Lower bounds from spin-reflection positivity for a 12-site piece of the square lattice in the Hubbard model

The sites, with one orbital each, lie on a square grid:

 1   2   3   4
     5   6   7   8   9
            10  11  12

The 15 nearest-neighbour bonds are 1–2–3–4, 5–6–7–8–9, 10–11–12, 2–5, 3–6, 4–7, 7–10, 8–11 and 9–12. The Hamiltonian is H = −t Σ hᵢⱼ + U Σ nᵢ↑nᵢ↓, where hᵢⱼ = Σσ (c†ᵢσ cⱼσ + h.c.) hops along a bond. Here t = 1 and U = 12, so energies are in units of t.

E(M) is the lowest energy of this finite lattice model with 12 electrons and Sᶻ = M, that is, with total spin at least M. We certify these energies and the spin gap.

Bounds are rounded outwards (lower ones down, upper ones up), unless marked ≈. Differences and percentages come from the printed numbers, and errors marked < are rounded up.

Sites 1, 3, 5, 7, 9 and 11 form one sublattice, against six in the other, and we start from half the difference, M = 0. Exchange particles and holes for the down spins, with a sign on one sublattice. A state becomes a 924×924 matrix W, indexed by the occupations a of six up electrons and b of six down holes. H acts as L(W) = TW + WT + D∘W, where T is the spinless hopping, ∘ multiplies entries, and D(a, b) = 72 − 12a·b. The cross term is minus a Gram matrix.

Replacing a Hermitian W by |W| can't raise that term and changes no other, so some lowest state has W₀ ⪰ 0 (Lieb). If W ≻ 0 and L(W) ⪰ eW, then E(0) tr(W₀W) = tr(W₀L(W)) ≥ e tr(W₀W). This matrix form of Barta's bound needs only 924×924 factorizations for 853,776 amplitudes. The one-electron levels are ±2.739, ±2.195, ±1.331, ±0.703, ±0.558 and ±0.318. W = 1 has L(W) = 2T, so the lowest six give e ≈ 2×(−7.844) = −15.688. The best determinant found gives −2.45249 and a converged Lanczos vector −3.12824. Errors below are measured from the latter, as shares of the correlation energy between the two, 0.67575.

The matrix exp(−βT) is a projected spin-density-wave state, and multiplying its entries by exp(−gD), a Gutzwiller factor, keeps it positive. With tr W² = 1 and δ = 10⁻⁷ added to the diagonal, the largest e and the Rayleigh quotient bracket E(0) (a dash is below −100):

β | g = 0 | g = 0.05 | g = 0.1 | g = 0.2 | g = 0.3
0.07 | [−9.8, −1.7] | [−12.3, −1.1] | [−14, −0.6] | [−16, −0.2] | [−16, 0.0]
0.15 | [−4.6, −2.62] | [−8.9, −2.0] | [−11.7, −1.2] | [−15, −0.4] | [−16, −0.1]
0.2 | [−11.3, −2.56] | [−7.0, −2.37] | [−10.5, −1.6] | [−14, −0.5] | [−16, −0.1]
0.4 | [−67, 0.4] | [−9.2, −2.64] | [−6.4, −2.48] | [−12.4, −1.0] | [−15, −0.3]
0.7 | [–, 6.3] | [−26, −1.1] | [−5.8, −2.80] | [−10.6, −1.4] | [−15, −0.4]
1.5 | [–, 14.9] | [−50, 3.2] | [−16, −1.8] | [−9.7, −1.8] | [−14, −0.6]

The best lower bound here, at β = 0.15 and g = 0, errs by 218%, and the best upper bound, at β = 0.7 and g = 0.1, by 49%. Lanczos vectors grown from W = 1 needn't be positive, so δ is tuned for their lower bounds.

steps | least eigenvalue of W | δ | E(0) ≥ | error | E(0) ≤ | error
4 | 0.004 | 0.01 | −4.96 | 271% | −2.690 | 65%
8 | −0.01 | 0.03 | −7.50 | 647% | −2.956 | 25%
12 | −0.01 | 0.03 | −10.07 | >1000% | −3.032 | 14%
16 | −0.009 | 0.03 | −11.07 | >1000% | −3.093 | 5.2%
24 | −0.003 | 0.03 | −10.97 | >1000% | −3.1232 | 0.75%
32 | −5×10⁻⁴ | 0.001 | −8.11 | 737% | −3.12802 | 0.033%
48 | 10⁻⁵ | 3×10⁻⁵ | −4.41 | 190% | −3.12824 | <0.002%

After 179 Lanczos steps, W's eigenvalues begin 0.331, 0.329, 0.183, 0.183 and 0.159. With δ = 10⁻¹⁰ it proves −3.12826 ≤ E(0) ≤ −3.12824, in 11 s. Other sectors go the same way.

M | size of W | free electrons | E(M) ≥ | E(M) ≤ | E(M) − E(M − 1)
0 | 924 | −15.688 | −3.1283 | −3.1282 | –
1 | 792 | −15.052 | −3.0305 | −3.0304 | [0.0977, 0.0979]
2 | 495 | −13.936 | −2.7533 | −2.7532 | [0.2771, 0.2773]
3 | 220 | −12.530 | −2.3697 | −2.3696 | [0.3835, 0.3837]
4 | 66 | −9.868 | −1.7577 | −1.7576 | [0.6119, 0.6121]
5 | 12 | −5.478 | −0.9727 | −0.9726 | [0.7849, 0.7851]
6 | 1 | 0.000 | 0.0000 | 0.0000 | [0.9726, 0.9727]

So the ground state is a singlet, and the lowest state of higher spin is 0.0977 to 0.0979 above it, against 0.636 for free electrons.